Three-index inequalities that P, Q and G leave violated

Example 1: phosphaethyne with its C–P bond stretched to 2.15 Å, in cc-pVDZ

Phosphaethyne (CHP, SMILES C#P), with its C–P bond stretched from 1.55 to 2.15 Å. Its nuclei are fixed at these points, in Å:
C 0 0 1.418
P 0 0 −0.732
H 0 0 2.474
We keep 10 electrons in 31 localized RHF/cc-pVDZ orbitals, and freeze 12 core electrons. Filled in Hartree–Fock: 1 = σ(C–P), 2 = πx(C–P), 3 = πy(C–P), 4 = σ(C–H), 5 = s(P). Empty: 6 = σ*(C–P), 7 = πx*(C–P), 8 = πy*(C–P), 9 = σ*(C–H). Outer (empty, and beyond the valence shells): 10–18 = s, px, py, pz, dxy, dyz, dz², dxz, dx²−y² on C; 19–27 = s, px, py, pz, dxy, dyz, dz², dxz, dx²−y² on P; 28–31 = s, px, py, pz on H.

H is the Hamiltonian in these orbitals, defined by its integrals rounded to doubles, and E₀ is its lowest singlet energy, in this finite basis and not the continuum. Energies are in millihartree, measured from the Hartree–Fock energy, rounded to −378.91892 hartree. Hartree–Fock means the solution that our iterations reach, which need not be the lowest. Bounds are proved, rounding errors included, and other numbers are only computed. The bounds are rounded outwards, and the windows between them come from the printed numbers. A solve can stop short of its optimum, usually by under 0.1 millihartree, so two solves of the same program can differ slightly.

A lower bound L comes from a semidefinite program that writes H − L as a sum of squares, plus terms that vanish at this electron number and spin. The P, Q and G conditions supply the squares O†O in which O is a sum of terms a_p a_q (P), of terms a†_p a†_q (Q), or of terms a†_p a_q and a constant (G). The T2′ condition supplies (C + u)†(C + u) + (C + v)(C + v)†, whose three-body parts cancel. Here C is a sum of cubic terms a†_p a_q a_r, and u and v are sums of single annihilators. The T1 condition supplies C†C + CC† with C a sum of terms a_p a_q a_r. For a singlet, T1 and T2′ each split by the spin of C, into a doublet and a quartet part. The quartet part of T2′ has no u or v, so it is plain T2. The dual program minimizes the energy over one- and two-electron density matrices that give the vanishing terms a zero mean and no allowed square a negative one. No real state need have these relaxed density matrices. A square's mean is a quadratic form in its coefficients, so each condition says that this form's matrix has no negative eigenvalue. To write it, we normal-order the terms with respect to Hartree–Fock, and count distinct products of spin-orbital operators as orthonormal.

An upper bound comes from a trial state, for which we try two or more choices of orbitals and starting point, suggested by a rough solve with the whole T2′ doublet, and keep the most promising. Apart from the bound, we compute the state's second-order perturbation correction, from a random sample of its terms if there are too many to sum.

A selected-CI trial state of about 1 million determinants in localized orbitals gives E₀ ≤ −360.8, and second-order perturbation theory would lower its energy by 2.2. P, Q and G give E₀ ≥ −445.9, so the window between the bounds is 85.1 wide.

We show by hand that no state has the relaxed density matrices of P, Q and G. Any C that is cubic in creators and annihilators has {C†, C} = C†C + CC† ≥ 0, and this anticommutator is at most a two-electron operator. To find short C that violate it, we take the terms that weigh most in the lowest eigenvectors of the T1 and T2 matrices, up to 900 for each spin and symmetry, and run a beam search over sums of up to four of them. Here are a few, picked for both violation and variety, with their coefficients rounded to integers. Spin orbitals are written as an orbital's number and a spin, n is a†a, and means are in thousandths. Everything is real, so ⟨{B†, A}⟩ = ⟨{A†, B}⟩.

Inequality 1 is of type T1, on 3 = πy(C–P), 5 = s(P) and 8 = πy*(C–P).
Let A = a8↑ a3↑ a3↓ and B = a8↑ a5↑ a5↓.
{A†, A} = 1 − n3↑ − n8↑ − n3↓ + n3↑ n8↑ + n3↑ n3↓ + n3↓ n8↑
{B†, B} = 1 − n5↑ − n8↑ − n5↓ + n5↑ n8↑ + n5↑ n5↓ + n5↓ n8↑
{A†, B} = a†3↑ a†3↓ a5↓ a5↑
operator | trial state | relaxed
n3↑ | 827.23 | 796.58
n8↑ | 162.49 | 181.66
n3↓ | 827.23 | 796.58
n3↑ n8↑ | 28.81 | 26.85
n3↑ n3↓ | 761.34 | 712.92
n3↓ n8↑ | 38.79 | 35.99
a†3↑ a†3↓ a5↓ a5↑ | 10.83 | 23.54
n5↑ | 971.54 | 963.24
n5↓ | 971.54 | 963.24
n5↑ n8↑ | 153.47 | 166.29
n5↑ n5↓ | 954.12 | 957.07
n5↓ n8↑ | 156.67 | 164.95
At the relaxed density matrices:
⟨{A†, A}⟩ = 1000 − 796.58 − 181.66 − 796.58 + 26.85 + 712.92 + 35.99 = 0.94
⟨{B†, B}⟩ = 1000 − 963.24 − 181.66 − 963.24 + 166.29 + 957.07 + 164.95 = 180.17
⟨{A†, B}⟩ = 23.54
Take C = 6A − B. Then ⟨{C†, C}⟩ = 36·0.94 + 180.17 − 12·23.54 = −68.47.
That is negative, where the trial state gives 460.37. Imposing T1 on these triples of orbitals, with every choice of spins, raises the lower bound by less than 0.01.

Inequality 2 is of type T1, on 1 = σ(C–P), 2 = πx(C–P), 6 = σ*(C–P) and 7 = πx*(C–P).
Let A = a7↑ a2↑ a2↓ and B = a6↑ a2↑ a1↓.
{A†, A} = 1 − n2↑ − n7↑ − n2↓ + n2↑ n7↑ + n2↑ n2↓ + n2↓ n7↑
{B†, B} = 1 − n2↑ − n6↑ − n1↓ + n2↑ n6↑ + n1↓ n2↑ + n1↓ n6↑
{A†, B} = a†7↑ a†2↓ a1↓ a6↑
operator | trial state | relaxed
n2↑ | 827.23 | 796.58
n7↑ | 162.49 | 181.66
n2↓ | 827.23 | 796.58
n2↑ n7↑ | 28.81 | 26.85
n2↑ n2↓ | 761.34 | 712.92
n2↓ n7↑ | 38.79 | 35.99
a†7↑ a†2↓ a1↓ a6↑ | −5.18 | −10.73
n6↑ | 57.30 | 72.31
n1↓ | 944.68 | 938.16
n2↑ n6↑ | 40.44 | 49.24
n1↓ n2↑ | 794.17 | 765.50
n1↓ n6↑ | 40.14 | 42.61
At the relaxed density matrices:
⟨{A†, A}⟩ = 1000 − 796.58 − 181.66 − 796.58 + 26.85 + 712.92 + 35.99 = 0.94
⟨{B†, B}⟩ = 1000 − 796.58 − 72.31 − 938.16 + 49.24 + 765.50 + 42.61 = 50.30
⟨{A†, B}⟩ = −10.73
Take C = 4A + B. Then ⟨{C†, C}⟩ = 16·0.94 + 50.30 − 8·10.73 = −20.50.
That is negative, where the trial state gives 195.94. Imposing T1 on these triples of orbitals, with every choice of spins, raises the lower bound by less than 0.01.

Inequality 3 is of type T2, on 2 = πx(C–P), 3 = πy(C–P), 5 = s(P), 6 = σ*(C–P) and 8 = πy*(C–P).
Let A = a†5↓ a5↑ a3↑, B = a†2↓ a3↑ a2↑ and D = a†6↓ a8↑ a5↑.
{A†, A} = n5↓ + n3↑ n5↑ − n3↑ n5↓ − n5↑ n5↓
{B†, B} = n2↓ + n2↑ n3↑ − n2↑ n2↓ − n2↓ n3↑
{D†, D} = n6↓ + n5↑ n8↑ − n5↑ n6↓ − n6↓ n8↑
{A†, B} = a†5↑ a†2↓ a5↓ a2↑
{A†, D} = a†3↑ a†6↓ a5↓ a8↑
{B†, D} = 0
operator | trial state | relaxed
n5↓ | 971.54 | 963.24
n3↑ n5↑ | 804.40 | 778.44
n3↑ n5↓ | 807.77 | 783.19
n5↑ n5↓ | 954.12 | 957.07
a†5↑ a†2↓ a5↓ a2↑ | 3.37 | 4.75
a†3↑ a†6↓ a5↓ a8↑ | −8.10 | −13.34
n2↓ | 827.23 | 796.58
n2↑ n3↑ | 685.84 | 615.31
n2↑ n2↓ | 761.34 | 712.92
n2↓ n3↑ | 716.81 | 663.30
n6↓ | 57.30 | 72.31
n5↑ n8↑ | 153.47 | 166.29
n5↑ n6↓ | 51.90 | 56.29
n6↓ n8↑ | 21.17 | 29.39
At the relaxed density matrices:
⟨{A†, A}⟩ = 963.24 + 778.44 − 783.19 − 957.07 = 1.42
⟨{B†, B}⟩ = 796.58 + 615.31 − 712.92 − 663.30 = 35.67
⟨{D†, D}⟩ = 72.31 + 166.29 − 56.29 − 29.39 = 152.92
⟨{A†, B}⟩ = 4.75
⟨{A†, D}⟩ = −13.34
Take C = 20A − 3B + 2D. Then ⟨{C†, C}⟩ = 400·1.42 + 9·35.67 + 4·152.92 − 120·4.75 − 80·13.34 = −136.49.
That is negative, where the trial state gives 5432.68. Imposing T2′ on these triples of orbitals, with every choice of spins and any u and v, raises the lower bound by less than 0.01.

Inequality 4 is of type T1, on 1 = σ(C–P), 2 = πx(C–P), 3 = πy(C–P), 5 = s(P), 6 = σ*(C–P), 8 = πy*(C–P), 23 = outer dxy(P) and 27 = outer dx²−y²(P).
Let A = a8↑ a3↑ a2↑, B = a6↑ a2↑ a1↑, D = a27↑ a5↑ a2↑ and F = a23↑ a5↑ a3↑.
{A†, A} = 1 − n2↑ − n3↑ − n8↑ + n2↑ n3↑ + n2↑ n8↑ + n3↑ n8↑
{B†, B} = 1 − n1↑ − n2↑ − n6↑ + n1↑ n2↑ + n1↑ n6↑ + n2↑ n6↑
{D†, D} = 1 − n2↑ − n5↑ − n27↑ + n2↑ n5↑ + n2↑ n27↑ + n5↑ n27↑
{F†, F} = 1 − n3↑ − n5↑ − n23↑ + n3↑ n5↑ + n3↑ n23↑ + n5↑ n23↑
{A†, B} = −a†3↑ a†8↑ a6↑ a1↑
{A†, D} = a†3↑ a†8↑ a27↑ a5↑
{A†, F} = −a†2↑ a†8↑ a23↑ a5↑
{B†, D} = −a†1↑ a†6↑ a27↑ a5↑
{B†, F} = 0
{D†, F} = a†2↑ a†27↑ a23↑ a3↑
operator | trial state | relaxed
n2↑ | 827.23 | 796.58
n3↑ | 827.23 | 796.58
n8↑ | 162.49 | 181.66
n2↑ n3↑ | 685.84 | 615.31
n2↑ n8↑ | 115.98 | 135.89
n3↑ n8↑ | 28.81 | 26.85
a†3↑ a†8↑ a6↑ a1↑ | −3.46 | −6.60
a†3↑ a†8↑ a27↑ a5↑ | −2.03 | −4.09
a†2↑ a†8↑ a23↑ a5↑ | 2.03 | 4.09
n1↑ | 944.68 | 938.16
n6↑ | 57.30 | 72.31
n1↑ n2↑ | 782.85 | 753.01
n1↑ n6↑ | 22.83 | 25.78
n2↑ n6↑ | 40.44 | 49.24
a†1↑ a†6↑ a27↑ a5↑ | 0.00 | 0.00
n5↑ | 971.54 | 963.24
n27↑ | 5.65 | 8.52
n2↑ n5↑ | 804.40 | 778.44
n2↑ n27↑ | 2.66 | 2.13
n5↑ n27↑ | 3.94 | 2.40
a†2↑ a†27↑ a23↑ a3↑ | 1.71 | 1.53
n23↑ | 5.64 | 8.52
n3↑ n5↑ | 804.40 | 778.44
n3↑ n23↑ | 2.65 | 2.13
n5↑ n23↑ | 3.93 | 2.40
At the relaxed density matrices:
⟨{A†, A}⟩ = 1000 − 796.58 − 796.58 − 181.66 + 615.31 + 135.89 + 26.85 = 3.23
⟨{B†, B}⟩ = 1000 − 938.16 − 796.58 − 72.31 + 753.01 + 25.78 + 49.24 = 20.98
⟨{D†, D}⟩ = 1000 − 796.58 − 963.24 − 8.52 + 778.44 + 2.13 + 2.40 = 14.63
⟨{F†, F}⟩ = 1000 − 796.58 − 963.24 − 8.52 + 778.44 + 2.13 + 2.40 = 14.63
⟨{A†, B}⟩ = 6.60
⟨{A†, D}⟩ = −4.09
⟨{A†, F}⟩ = −4.09
⟨{B†, D}⟩ = 0.00
⟨{D†, F}⟩ = 1.53
Take C = 4A − B + D + F. Then ⟨{C†, C}⟩ = 16·3.23 + 20.98 + 14.63 + 14.63 − 8·6.60 − 8·4.09 − 8·4.09 + 2·0.00 + 2·1.53 = −13.26.
That is negative, where the trial state gives 192.20. Imposing T1 on these triples of orbitals, with every choice of spins, raises the lower bound by less than 0.01.

Inequality 5 is of type T2, on 2 = πx(C–P), 3 = πy(C–P), 5 = s(P), 6 = σ*(C–P), 7 = πx*(C–P) and 19 = outer s(P).
Let A = a†5↓ a5↑ a2↑, B = a†19↓ a19↑ a2↑, D = a†3↓ a3↑ a2↑ and F = a†6↓ a7↑ a5↑.
{A†, A} = n5↓ + n2↑ n5↑ − n2↑ n5↓ − n5↑ n5↓
{B†, B} = n19↓ + n2↑ n19↑ − n2↑ n19↓ − n19↑ n19↓
{D†, D} = n3↓ + n2↑ n3↑ − n2↑ n3↓ − n3↑ n3↓
{F†, F} = n6↓ + n5↑ n7↑ − n5↑ n6↓ − n6↓ n7↑
{A†, B} = −a†5↑ a†19↓ a5↓ a19↑
{A†, D} = −a†5↑ a†3↓ a5↓ a3↑
{A†, F} = a†2↑ a†6↓ a5↓ a7↑
{B†, D} = −a†19↑ a†3↓ a19↓ a3↑
{B†, F} = 0
{D†, F} = 0
operator | trial state | relaxed
n5↓ | 971.54 | 963.24
n2↑ n5↑ | 804.40 | 778.44
n2↑ n5↓ | 807.77 | 783.19
n5↑ n5↓ | 954.12 | 957.07
a†5↑ a†19↓ a5↓ a19↑ | 1.37 | 1.45
a†5↑ a†3↓ a5↓ a3↑ | 3.37 | 4.75
a†2↑ a†6↓ a5↓ a7↑ | −8.10 | −13.34
n19↓ | 2.66 | 3.68
n2↑ n19↑ | 1.83 | 2.08
n2↑ n19↓ | 1.74 | 1.73
n19↑ n19↓ | 0.58 | 0.90
a†19↑ a†3↓ a19↓ a3↑ | −0.09 | −0.35
n3↓ | 827.23 | 796.58
n2↑ n3↑ | 685.84 | 615.31
n2↑ n3↓ | 716.81 | 663.30
n3↑ n3↓ | 761.34 | 712.92
n6↓ | 57.30 | 72.31
n5↑ n7↑ | 153.47 | 166.29
n5↑ n6↓ | 51.90 | 56.29
n6↓ n7↑ | 21.17 | 29.39
At the relaxed density matrices:
⟨{A†, A}⟩ = 963.24 + 778.44 − 783.19 − 957.07 = 1.42
⟨{B†, B}⟩ = 3.68 + 2.08 − 1.73 − 0.90 = 3.13
⟨{D†, D}⟩ = 796.58 + 615.31 − 663.30 − 712.92 = 35.67
⟨{F†, F}⟩ = 72.31 + 166.29 − 56.29 − 29.39 = 152.92
⟨{A†, B}⟩ = −1.45
⟨{A†, D}⟩ = −4.75
⟨{A†, F}⟩ = −13.34
⟨{B†, D}⟩ = 0.35
Take C = 10A + 4B + D + F. Then ⟨{C†, C}⟩ = 100·1.42 + 16·3.13 + 35.67 + 152.92 − 80·1.45 − 20·4.75 − 20·13.34 + 8·0.35 = −94.33.
That is negative, where the trial state gives 1274.06. Imposing T2′ on these triples of orbitals, with every choice of spins and any u and v, raises the lower bound by less than 0.01.

Now we try longer operators. For each condition below we find the lowest eigenvector of its whole matrix at the relaxed density matrices of P, Q and G. We rank its cubic terms by their squared coefficient times their diagonal element's height above that eigenvalue. We take the highest, with every choice of spins on the same orbitals, and impose the condition on those alone, with any u and v for T2′. The eigenvalues are those of that smaller matrix, in thousandths. A negative eigenvalue is a violation, and any above −0.05 is shown as 0.

T1 quartet:
cubic terms | lowest eigenvalue | fifth | E₀ ≥ | gain
10 | −2.4 | 0 | −445.9 | 0.0
30 | −3.8 | 0 | −445.9 | 0.0
100 | −4.6 | 0 | −445.9 | 0.0
300 | −4.8 | 0 | −445.9 | 0.0
4495 (all) | −4.8 | 0 | −445.8 | 0.1

T2′ doublet:
cubic terms | lowest eigenvalue | fifth | E₀ ≥ | gain
17 | −2.3 | 0 | −445.9 | 0.0
47 | −18.4 | 0 | −444.9 | 1.0
152 | −35.2 | −7.1 | −442.6 | 3.3
445 | −47.0 | −16.7 | −433.7 | 12.2
1413 | −52.6 | −25.0 | −418.0 | 27.9
3811 | −53.7 | −27.0 | −397.7 | 48.2
29791 (all) | −53.8 | −38.0 | −369.8 | 76.1

Example 2: phosphaethene with its C–H3 and C–H4 bonds stretched to 1.60 Å, in 6-31G

The definitions and methods carry over from above, with every symbol now referring to this example.

Phosphaethene (CH₃P, SMILES C=P), with its C–H3 and C–H4 bonds stretched from 1.08 to 1.60 Å. Its nuclei are fixed at these points, in Å:
C 0.024 −1.047 0
P −0.101 0.611 0
H3 1.406 −1.852 0
H4 −1.304 −1.94 0
H5 1.275 0.906 0
We keep 12 electrons in 22 localized RHF/6-31G orbitals, and freeze 12 core electrons. Filled in Hartree–Fock: 1 = σ(C–P), 2 = πz(C–P), 3 = σ(C–H3), 4 = σ(C–H4), 5 = sp(P), 6 = σ(P–H5). Empty: 7 = σ*(C–P), 8 = πz*(C–P), 9 = σ*(C–H3), 10 = σ*(C–H4), 11 = σ*(P–H5). Outer (empty, and beyond the valence shells): 12–15 = s, px, py, pz on C; 16–19 = s, px, py, pz on P; 20 = s on H3; 21 = s on H4; 22 = s on H5.

Energies are in millihartree, measured from the Hartree–Fock energy, rounded to −380.05732 hartree.

A selected-CI trial state of about 1 million determinants in localized orbitals gives E₀ ≤ −225.4, and second-order perturbation theory would lower its energy by 0.55. P, Q and G give E₀ ≥ −290.2, so the window between the bounds is 64.8 wide.

Inequality 1 is of type T1, on 2 = πz(C–P), 5 = sp(P) and 8 = πz*(C–P).
Let A = a8↑ a2↑ a2↓ and B = a8↑ a5↑ a5↓.
{A†, A} = 1 − n2↑ − n8↑ − n2↓ + n2↑ n8↑ + n2↑ n2↓ + n2↓ n8↑
{B†, B} = 1 − n5↑ − n8↑ − n5↓ + n5↑ n8↑ + n5↑ n5↓ + n5↓ n8↑
{A†, B} = a†2↑ a†2↓ a5↓ a5↑
operator | trial state | relaxed
n2↑ | 934.67 | 918.29
n8↑ | 62.50 | 77.20
n2↓ | 934.67 | 918.29
n2↑ n8↑ | 7.84 | 7.79
n2↑ n2↓ | 914.76 | 890.30
n2↓ n8↑ | 14.47 | 15.74
a†2↑ a†2↓ a5↓ a5↑ | 8.59 | 14.93
n5↑ | 983.54 | 965.12
n5↓ | 983.54 | 965.12
n5↑ n8↑ | 58.26 | 59.76
n5↑ n5↓ | 975.28 | 954.61
n5↓ n8↑ | 58.93 | 59.36
At the relaxed density matrices:
⟨{A†, A}⟩ = 1000 − 918.29 − 77.20 − 918.29 + 7.79 + 890.30 + 15.74 = 0.05
⟨{B†, B}⟩ = 1000 − 965.12 − 77.20 − 965.12 + 59.76 + 954.61 + 59.36 = 66.29
⟨{A†, B}⟩ = 14.93
Take C = 4A − B. Then ⟨{C†, C}⟩ = 16·0.05 + 66.29 − 8·14.93 = −52.35.
That is negative, where the trial state gives 77.85. Imposing T1 on these triples of orbitals, with every choice of spins, raises the lower bound by 0.03.

Inequality 2 is of type T2, on 2 = πz(C–P), 3 = σ(C–H3), 4 = σ(C–H4), 8 = πz*(C–P), 9 = σ*(C–H3) and 10 = σ*(C–H4).
Let A = a†8↓ a8↑ a2↑, B = a†10↓ a8↑ a4↑ and D = a†9↓ a8↑ a3↑.
{A†, A} = n8↓ + n2↑ n8↑ − n2↑ n8↓ − n8↑ n8↓
{B†, B} = n10↓ + n4↑ n8↑ − n4↑ n10↓ − n8↑ n10↓
{D†, D} = n9↓ + n3↑ n8↑ − n3↑ n9↓ − n8↑ n9↓
{A†, B} = −a†2↑ a†10↓ a8↓ a4↑
{A†, D} = −a†2↑ a†9↓ a8↓ a3↑
{B†, D} = −a†4↑ a†9↓ a10↓ a3↑
operator | trial state | relaxed
n8↓ | 62.50 | 77.20
n2↑ n8↑ | 7.84 | 7.79
n2↑ n8↓ | 14.47 | 15.74
n8↑ n8↓ | 45.70 | 64.54
a†2↑ a†10↓ a8↓ a4↑ | −15.18 | −21.08
a†2↑ a†9↓ a8↓ a3↑ | −14.53 | −18.81
n10↓ | 44.31 | 54.89
n4↑ n8↑ | 57.38 | 60.51
n4↑ n10↓ | 7.67 | 6.43
n8↑ n10↓ | 6.02 | 16.72
a†4↑ a†9↓ a10↓ a3↑ | −7.01 | −6.49
n9↓ | 45.25 | 56.37
n3↑ n8↑ | 57.42 | 59.49
n3↑ n9↓ | 8.74 | 7.65
n8↑ n9↓ | 6.24 | 18.04
At the relaxed density matrices:
⟨{A†, A}⟩ = 77.20 + 7.79 − 15.74 − 64.54 = 4.71
⟨{B†, B}⟩ = 54.89 + 60.51 − 6.43 − 16.72 = 92.25
⟨{D†, D}⟩ = 56.37 + 59.49 − 7.65 − 18.04 = 90.17
⟨{A†, B}⟩ = 21.08
⟨{A†, D}⟩ = 18.81
⟨{B†, D}⟩ = 6.49
Take C = 5A − B − D. Then ⟨{C†, C}⟩ = 25·4.71 + 92.25 + 90.17 − 10·21.08 − 10·18.81 + 2·6.49 = −85.75.
That is negative, where the trial state gives 146.86. Imposing T2′ on these triples of orbitals, with every choice of spins and any u and v, raises the lower bound by 0.04.

Inequality 3 is of type T2, on 2 = πz(C–P), 4 = σ(C–H4), 8 = πz*(C–P) and 10 = σ*(C–H4).
Let A = a†2↑ a10↑ a4↑, B = a†2↓ a4↓ a10↑ and D = a†8↓ a10↓ a10↑.
{A†, A} = n2↑ − n2↑ n4↑ − n2↑ n10↑ + n4↑ n10↑
{B†, B} = n2↓ − n2↓ n10↑ + n4↓ n10↑ − n2↓ n4↓
{D†, D} = n8↓ − n8↓ n10↑ + n10↑ n10↓ − n8↓ n10↓
{A†, B} = −a†4↑ a†2↓ a4↓ a2↑
{A†, D} = −a†4↑ a†8↓ a10↓ a2↑
{B†, D} = a†4↓ a†8↓ a10↓ a2↓
operator | trial state | relaxed
n2↑ | 934.7 | 918.3
n2↑ n4↑ | 891.8 | 876.3
n2↑ n10↑ | 39.5 | 42.8
n4↑ n10↑ | 5.3 | 4.4
a†4↑ a†2↓ a4↓ a2↑ | 3.3 | 2.5
a†4↑ a†8↓ a10↓ a2↑ | −15.2 | −21.1
n2↓ | 934.7 | 918.3
n2↓ n10↑ | 39.3 | 42.7
n4↓ n10↑ | 7.7 | 6.4
n2↓ n4↓ | 891.8 | 876.3
a†4↓ a†8↓ a10↓ a2↓ | −17.3 | −21.8
n8↓ | 62.5 | 77.2
n8↓ n10↑ | 6.0 | 16.7
n10↑ n10↓ | 34.8 | 47.6
n8↓ n10↓ | 2.9 | 15.3
At the relaxed density matrices:
⟨{A†, A}⟩ = 918.3 − 876.3 − 42.8 + 4.4 = 3.6
⟨{B†, B}⟩ = 918.3 − 42.7 + 6.4 − 876.3 = 5.7
⟨{D†, D}⟩ = 77.2 − 16.7 + 47.6 − 15.3 = 92.8
⟨{A†, B}⟩ = −2.5
⟨{A†, D}⟩ = 21.1
⟨{B†, D}⟩ = −21.8
Take C = 3A − 2B − D. Then ⟨{C†, C}⟩ = 9·3.6 + 4·5.7 + 92.8 + 12·2.5 − 6·21.1 − 4·21.8 = −35.8.
That is negative, where the trial state gives 91.1. Imposing T2′ on these triples of orbitals, with every choice of spins and any u and v, raises the lower bound by 0.02.

Inequality 4 is of type T1, on 1 = σ(C–P), 2 = πz(C–P), 3 = σ(C–H3), 4 = σ(C–H4), 5 = sp(P) and 8 = πz*(C–P).
Let A = a8↑ a3↑ a2↑, B = a8↑ a4↑ a2↑, D = a8↑ a2↑ a1↑ and F = a8↑ a5↑ a2↑.
{A†, A} = 1 − n2↑ − n3↑ − n8↑ + n2↑ n3↑ + n2↑ n8↑ + n3↑ n8↑
{B†, B} = 1 − n2↑ − n4↑ − n8↑ + n2↑ n4↑ + n2↑ n8↑ + n4↑ n8↑
{D†, D} = 1 − n1↑ − n2↑ − n8↑ + n1↑ n2↑ + n1↑ n8↑ + n2↑ n8↑
{F†, F} = 1 − n2↑ − n5↑ − n8↑ + n2↑ n5↑ + n2↑ n8↑ + n5↑ n8↑
{A†, B} = −a†3↑ a4↑ + n2↑ a†3↑ a4↑ + n8↑ a†3↑ a4↑
{A†, D} = a†3↑ a1↑ − n2↑ a†3↑ a1↑ − n8↑ a†3↑ a1↑
{A†, F} = −a†3↑ a5↑ + n2↑ a†3↑ a5↑ + n8↑ a†3↑ a5↑
{B†, D} = a†4↑ a1↑ − n2↑ a†4↑ a1↑ − n8↑ a†4↑ a1↑
{B†, F} = −a†4↑ a5↑ + n2↑ a†4↑ a5↑ + n8↑ a†4↑ a5↑
{D†, F} = a†1↑ a5↑ − n2↑ a†1↑ a5↑ − n8↑ a†1↑ a5↑
operator | trial state | relaxed
n2↑ | 934.7 | 918.3
n3↑ | 953.5 | 944.3
n8↑ | 62.5 | 77.2
n2↑ n3↑ | 891.8 | 875.3
n2↑ n8↑ | 7.8 | 7.8
n3↑ n8↑ | 57.4 | 59.5
a†3↑ a4↑ | 4.0 | 4.6
n2↑ a†3↑ a4↑ | 3.9 | 3.6
n8↑ a†3↑ a4↑ | −0.7 | −3.0
a†3↑ a1↑ | 2.7 | 1.8
n2↑ a†3↑ a1↑ | 2.0 | 3.8
n8↑ a†3↑ a1↑ | −0.3 | −4.5
a†3↑ a5↑ | −3.8 | −8.1
n2↑ a†3↑ a5↑ | −3.4 | −6.3
n8↑ a†3↑ a5↑ | 0.3 | −0.3
n4↑ | 953.5 | 945.0
n2↑ n4↑ | 891.8 | 876.3
n4↑ n8↑ | 57.4 | 60.5
a†4↑ a1↑ | 2.4 | 1.3
n2↑ a†4↑ a1↑ | 1.9 | 2.8
n8↑ a†4↑ a1↑ | −0.3 | −4.3
a†4↑ a5↑ | 2.0 | 5.1
n2↑ a†4↑ a5↑ | 2.1 | 2.0
n8↑ a†4↑ a5↑ | 0.5 | 4.4
n1↑ | 984.0 | 975.9
n1↑ n2↑ | 920.9 | 900.0
n1↑ n8↑ | 59.1 | 68.3
a†1↑ a5↑ | 4.5 | 7.8
n2↑ a†1↑ a5↑ | 3.5 | 6.4
n8↑ a†1↑ a5↑ | 1.5 | 3.3
n5↑ | 983.5 | 965.1
n2↑ n5↑ | 920.3 | 896.2
n5↑ n8↑ | 58.3 | 59.8
At the relaxed density matrices:
⟨{A†, A}⟩ = 1000 − 918.3 − 944.3 − 77.2 + 875.3 + 7.8 + 59.5 = 2.8
⟨{B†, B}⟩ = 1000 − 918.3 − 945.0 − 77.2 + 876.3 + 7.8 + 60.5 = 4.1
⟨{D†, D}⟩ = 1000 − 975.9 − 918.3 − 77.2 + 900.0 + 68.3 + 7.8 = 4.7
⟨{F†, F}⟩ = 1000 − 918.3 − 965.1 − 77.2 + 896.2 + 7.8 + 59.8 = 3.2
⟨{A†, B}⟩ = −4.6 + 3.6 − 3.0 = −4.0
⟨{A†, D}⟩ = 1.8 − 3.8 + 4.5 = 2.5
⟨{A†, F}⟩ = 8.1 − 6.3 − 0.3 = 1.5
⟨{B†, D}⟩ = 1.3 − 2.8 + 4.3 = 2.8
⟨{B†, F}⟩ = −5.1 + 2.0 + 4.4 = 1.3
⟨{D†, F}⟩ = 7.8 − 6.4 − 3.3 = −1.9
Take C = A + B − D − F. Then ⟨{C†, C}⟩ = 2.8 + 4.1 + 4.7 + 3.2 − 2·4.0 − 2·2.5 − 2·1.5 − 2·2.8 − 2·1.3 − 2·1.9 = −13.2.
That is negative, where the trial state gives 16.1. Imposing T1 on these triples of orbitals, with every choice of spins, raises the lower bound by 0.06.

Now we try longer operators.

T2′ doublet:
cubic terms | lowest eigenvalue | fifth | E₀ ≥ | gain
15 | −10.0 | 0 | −289.7 | 0.5
48 | −25.2 | 0 | −287.8 | 2.4
155 | −38.7 | −10.9 | −282.6 | 7.6
466 | −47.8 | −19.4 | −271.0 | 19.2
1394 | −52.4 | −28.4 | −253.9 | 36.3
3822 | −53.6 | −35.8 | −236.6 | 53.6
10648 (all) | −53.6 | −37.7 | −228.7 | 61.5

Example 3: ArCl⁺ at 2.01 Å (singlet), in 6-31G

The definitions and methods carry over from above, with every symbol now referring to this example.

ArCl⁺, with its nuclei 2.01 Å apart along z. We keep 14 electrons in 16 localized RHF/6-31G orbitals, and freeze 20 core electrons. Filled in Hartree–Fock: 1 = s(Ar), 2 = px(Ar), 3 = py(Ar), 4 = σ(Ar–Cl), 5 = s(Cl), 6 = px(Cl), 7 = py(Cl). Empty: 8 = σ*(Ar–Cl). Outer (empty, and beyond the valence shells): 9–12 = s, px, py, pz on Ar; 13–16 = s, px, py, pz on Cl.

Energies are in millihartree, measured from the Hartree–Fock energy, rounded to −985.69173 hartree.

A selected-CI trial state of about 500,000 determinants in localized orbitals gives E₀ ≤ −90.6, and second-order perturbation theory would lower its energy by less than 0.01. P, Q and G give E₀ ≥ −109.4, so the window between the bounds is 18.8 wide.

Inequality 1 is of type T1, on 3 = py(Ar), 7 = py(Cl) and 11 = outer py(Ar).
Let C = a11↑ a7↑ a3↑.
{C†, C} = 1 − n3↑ − n7↑ − n11↑ + n3↑ n7↑ + n3↑ n11↑ + n7↑ n11↑
operator | trial state | relaxed
n3↑ | 995.75 | 993.27
n7↑ | 992.72 | 987.45
n11↑ | 3.95 | 4.73
n3↑ n7↑ | 988.53 | 981.69
n3↑ n11↑ | 0.42 | 0.20
n7↑ n11↑ | 3.75 | 2.80
At the relaxed density matrices:
⟨{C†, C}⟩ = 1000 − 993.27 − 987.45 − 4.73 + 981.69 + 0.20 + 2.80 = −0.76
That is negative, where the trial state gives 0.28. Imposing T1 on this triple of orbitals, with every choice of spins, raises the lower bound by less than 0.01.

Inequality 2 is of type T1, on 3 = py(Ar), 4 = σ(Ar–Cl) and 11 = outer py(Ar).
Let C = a11↑ a3↑ a4↓.
{C†, C} = 1 − n3↑ − n11↑ − n4↓ + n3↑ n11↑ + n3↑ n4↓ + n4↓ n11↑
operator | trial state | relaxed
n3↑ | 995.75 | 993.27
n11↑ | 3.95 | 4.73
n4↓ | 977.58 | 974.87
n3↑ n11↑ | 0.42 | 0.20
n3↑ n4↓ | 974.24 | 969.50
n4↓ n11↑ | 3.06 | 2.64
At the relaxed density matrices:
⟨{C†, C}⟩ = 1000 − 993.27 − 4.73 − 974.87 + 0.20 + 969.50 + 2.64 = −0.53
That is negative, where the trial state gives 0.44. Imposing T1 on this triple of orbitals, with every choice of spins, raises the lower bound by 0.03.

Inequality 3 is of type T2, on 3 = py(Ar), 7 = py(Cl), 8 = σ*(Ar–Cl) and 11 = outer py(Ar).
Let A = a†8↓ a11↑ a3↑ and B = a†8↓ a11↑ a7↑.
{A†, A} = n8↓ + n3↑ n11↑ − n3↑ n8↓ − n8↓ n11↑
{B†, B} = n8↓ + n7↑ n11↑ − n7↑ n8↓ − n8↓ n11↑
{A†, B} = n11↑ a†3↑ a7↑ − n8↓ a†3↑ a7↑
operator | trial state | relaxed
n8↓ | 32.18 | 43.27
n3↑ n11↑ | 0.42 | 0.20
n3↑ n8↓ | 31.22 | 40.58
n8↓ n11↑ | 0.79 | 3.24
n11↑ a†3↑ a7↑ | 0.42 | 0.36
n8↓ a†3↑ a7↑ | 1.02 | 2.62
n7↑ n11↑ | 3.75 | 2.80
n7↑ n8↓ | 28.84 | 33.78
At the relaxed density matrices:
⟨{A†, A}⟩ = 43.27 + 0.20 − 40.58 − 3.24 = −0.35
⟨{B†, B}⟩ = 43.27 + 2.80 − 33.78 − 3.24 = 9.05
⟨{A†, B}⟩ = 0.36 − 2.62 = −2.26
Take C = 3A + B. Then ⟨{C†, C}⟩ = −9·0.35 + 9.05 − 6·2.26 = −7.66.
That is negative, where the trial state gives 8.01. Imposing T2′ on these triples of orbitals, with every choice of spins and any u and v, raises the lower bound by less than 0.01.

Inequality 4 is of type T1, on 2 = px(Ar), 6 = px(Cl), 10 = outer px(Ar) and 14 = outer px(Cl).
Let A = a10↑ a6↑ a2↑ and B = a14↑ a6↑ a2↑.
{A†, A} = 1 − n2↑ − n6↑ − n10↑ + n2↑ n6↑ + n2↑ n10↑ + n6↑ n10↑
{B†, B} = 1 − n2↑ − n6↑ − n14↑ + n2↑ n6↑ + n2↑ n14↑ + n6↑ n14↑
{A†, B} = −a†10↑ a14↑ + n2↑ a†10↑ a14↑ + n6↑ a†10↑ a14↑
operator | trial state | relaxed
n2↑ | 995.75 | 993.27
n6↑ | 992.72 | 987.46
n10↑ | 3.95 | 4.73
n2↑ n6↑ | 988.53 | 981.69
n2↑ n10↑ | 0.42 | 0.20
n6↑ n10↑ | 3.75 | 2.80
a†10↑ a14↑ | 0.86 | 1.14
n2↑ a†10↑ a14↑ | 0.50 | 0.33
n6↑ a†10↑ a14↑ | 0.38 | 0.15
n14↑ | 4.39 | 5.59
n2↑ n14↑ | 4.29 | 4.37
n6↑ n14↑ | 0.35 | 0.19
At the relaxed density matrices:
⟨{A†, A}⟩ = 1000 − 993.27 − 987.46 − 4.73 + 981.69 + 0.20 + 2.80 = −0.77
⟨{B†, B}⟩ = 1000 − 993.27 − 987.46 − 5.59 + 981.69 + 4.37 + 0.19 = −0.07
⟨{A†, B}⟩ = −1.14 + 0.33 + 0.15 = −0.66
Take C = A + B. Then ⟨{C†, C}⟩ = −0.77 − 0.07 − 2·0.66 = −2.16.
That is negative, where the trial state gives 0.63. Imposing T1 on these triples of orbitals, with every choice of spins, raises the lower bound by less than 0.01.

Inequality 5 is of type T2, on 2 = px(Ar), 4 = σ(Ar–Cl), 6 = px(Cl), 8 = σ*(Ar–Cl) and 10 = outer px(Ar).
Let A = a†8↑ a10↑ a2↑, B = a†8↑ a10↑ a6↑ and D = a†4↑ a6↑ a2↑.
{A†, A} = n8↑ − n2↑ n8↑ + n2↑ n10↑ − n8↑ n10↑
{B†, B} = n8↑ − n6↑ n8↑ + n6↑ n10↑ − n8↑ n10↑
{D†, D} = n4↑ − n2↑ n4↑ + n2↑ n6↑ − n4↑ n6↑
{A†, B} = −n8↑ a†2↑ a6↑ + n10↑ a†2↑ a6↑
{A†, D} = a†4↑ a†10↑ a8↑ a6↑
{B†, D} = −a†4↑ a†10↑ a8↑ a2↑
operator | trial state | relaxed
n8↑ | 32.18 | 43.27
n2↑ n8↑ | 31.40 | 41.03
n2↑ n10↑ | 0.42 | 0.20
n8↑ n10↑ | 0.51 | 1.99
n8↑ a†2↑ a6↑ | 0.91 | 2.35
n10↑ a†2↑ a6↑ | 0.42 | 0.36
a†4↑ a†10↑ a8↑ a6↑ | −1.04 | −2.20
n6↑ n8↑ | 28.99 | 34.66
n6↑ n10↑ | 3.75 | 2.80
a†4↑ a†10↑ a8↑ a2↑ | 4.80 | 5.65
n4↑ | 977.58 | 974.87
n2↑ n4↑ | 973.86 | 968.77
n2↑ n6↑ | 988.53 | 981.69
n4↑ n6↑ | 970.87 | 965.55
At the relaxed density matrices:
⟨{A†, A}⟩ = 43.27 − 41.03 + 0.20 − 1.99 = 0.45
⟨{B†, B}⟩ = 43.27 − 34.66 + 2.80 − 1.99 = 9.42
⟨{D†, D}⟩ = 974.87 − 968.77 + 981.69 − 965.55 = 22.24
⟨{A†, B}⟩ = −2.35 + 0.36 = −1.99
⟨{A†, D}⟩ = −2.20
⟨{B†, D}⟩ = −5.65
Take C = 6A + 2B + D. Then ⟨{C†, C}⟩ = 36·0.45 + 4·9.42 + 22.24 − 24·1.99 − 12·2.20 − 4·5.65 = −20.64.
That is negative, where the trial state gives 28.50. Imposing T2′ on these triples of orbitals, with every choice of spins and any u and v, raises the lower bound by 0.02.

Inequality 6 is of type T2, on 2 = px(Ar), 4 = σ(Ar–Cl), 5 = s(Cl), 6 = px(Cl), 8 = σ*(Ar–Cl) and 10 = outer px(Ar).
Let A = a†8↓ a10↑ a2↑, B = a†8↓ a10↑ a6↑, D = a†5↓ a6↑ a2↑ and F = a†4↓ a6↑ a2↑.
{A†, A} = n8↓ + n2↑ n10↑ − n2↑ n8↓ − n8↓ n10↑
{B†, B} = n8↓ + n6↑ n10↑ − n6↑ n8↓ − n8↓ n10↑
{D†, D} = n5↓ + n2↑ n6↑ − n2↑ n5↓ − n5↓ n6↑
{F†, F} = n4↓ + n2↑ n6↑ − n2↑ n4↓ − n4↓ n6↑
{A†, B} = n10↑ a†2↑ a6↑ − n8↓ a†2↑ a6↑
{A†, D} = −a†10↑ a†5↓ a8↓ a6↑
{A†, F} = −a†10↑ a†4↓ a8↓ a6↑
{B†, D} = a†10↑ a†5↓ a8↓ a2↑
{B†, F} = a†10↑ a†4↓ a8↓ a2↑
{D†, F} = a†4↓ a5↓ − n2↑ a†4↓ a5↓ − n6↑ a†4↓ a5↓
operator | trial state | relaxed
n8↓ | 32.18 | 43.27
n2↑ n10↑ | 0.42 | 0.20
n2↑ n8↓ | 31.22 | 40.58
n8↓ n10↑ | 0.79 | 3.24
n10↑ a†2↑ a6↑ | 0.42 | 0.36
n8↓ a†2↑ a6↑ | 1.02 | 2.62
a†10↑ a†5↓ a8↓ a6↑ | −0.49 | −1.30
a†10↑ a†4↓ a8↓ a6↑ | 0.96 | 1.91
n6↑ n10↑ | 3.75 | 2.80
n6↑ n8↓ | 28.84 | 33.78
a†10↑ a†5↓ a8↓ a2↑ | 1.18 | 1.12
a†10↑ a†4↓ a8↓ a2↑ | −3.87 | −3.95
n5↓ | 991.86 | 991.06
n2↑ n6↑ | 988.53 | 981.69
n2↑ n5↓ | 987.69 | 985.45
n5↓ n6↑ | 985.22 | 981.24
a†4↓ a5↓ | 7.37 | 7.25
n2↑ a†4↓ a5↓ | 7.18 | 7.10
n6↑ a†4↓ a5↓ | 7.31 | 6.88
n4↓ | 977.58 | 974.87
n2↑ n4↓ | 974.24 | 969.50
n4↓ n6↑ | 971.12 | 966.63
At the relaxed density matrices:
⟨{A†, A}⟩ = 43.27 + 0.20 − 40.58 − 3.24 = −0.35
⟨{B†, B}⟩ = 43.27 + 2.80 − 33.78 − 3.24 = 9.05
⟨{D†, D}⟩ = 991.06 + 981.69 − 985.45 − 981.24 = 6.06
⟨{F†, F}⟩ = 974.87 + 981.69 − 969.50 − 966.63 = 20.43
⟨{A†, B}⟩ = 0.36 − 2.62 = −2.26
⟨{A†, D}⟩ = 1.30
⟨{A†, F}⟩ = −1.91
⟨{B†, D}⟩ = 1.12
⟨{B†, F}⟩ = −3.95
⟨{D†, F}⟩ = 7.25 − 7.10 − 6.88 = −6.73
Take C = 6A + 2B − D + F. Then ⟨{C†, C}⟩ = −36·0.35 + 4·9.05 + 6.06 + 20.43 − 24·2.26 − 12·1.30 − 12·1.91 − 4·1.12 − 4·3.95 + 2·6.73 = −49.49.
That is negative, where the trial state gives 36.91. Imposing T2′ on these triples of orbitals, with every choice of spins and any u and v, raises the lower bound by 0.02.

Now we try longer operators.

T1 doublet:
cubic terms | lowest eigenvalue | fifth | E₀ ≥ | gain
14 | −0.4 | 0 | −109.4 | 0.0
38 | −3.5 | 0 | −109.3 | 0.1
137 | −4.2 | −0.5 | −108.5 | 0.9
1360 (all) | −4.3 | −2.5 | −101.3 | 8.1

T1 quartet:
cubic terms | lowest eigenvalue | fifth | E₀ ≥ | gain
10 | −1.3 | 0 | −109.3 | 0.1
30 | −1.6 | −0.1 | −109.1 | 0.3
560 (all) | −1.9 | −1.5 | −105.7 | 3.7

T2 quartet:
cubic terms | lowest eigenvalue | fifth | E₀ ≥ | gain
10 | −0.8 | 0 | −109.3 | 0.1
30 | −1.7 | 0 | −108.9 | 0.5
100 | −2.3 | −1.2 | −108.4 | 1.0
1920 (all) | −2.9 | −2.5 | −101.7 | 7.7

T2′ doublet:
cubic terms | lowest eigenvalue | fifth | E₀ ≥ | gain
15 | −2.6 | 0 | −109.3 | 0.1
40 | −5.5 | 0 | −109.1 | 0.3
155 | −9.7 | −1.2 | −106.7 | 2.7
393 | −11.5 | −2.9 | −102.7 | 6.7
4096 (all) | −12.1 | −6.8 | −91.1 | 18.3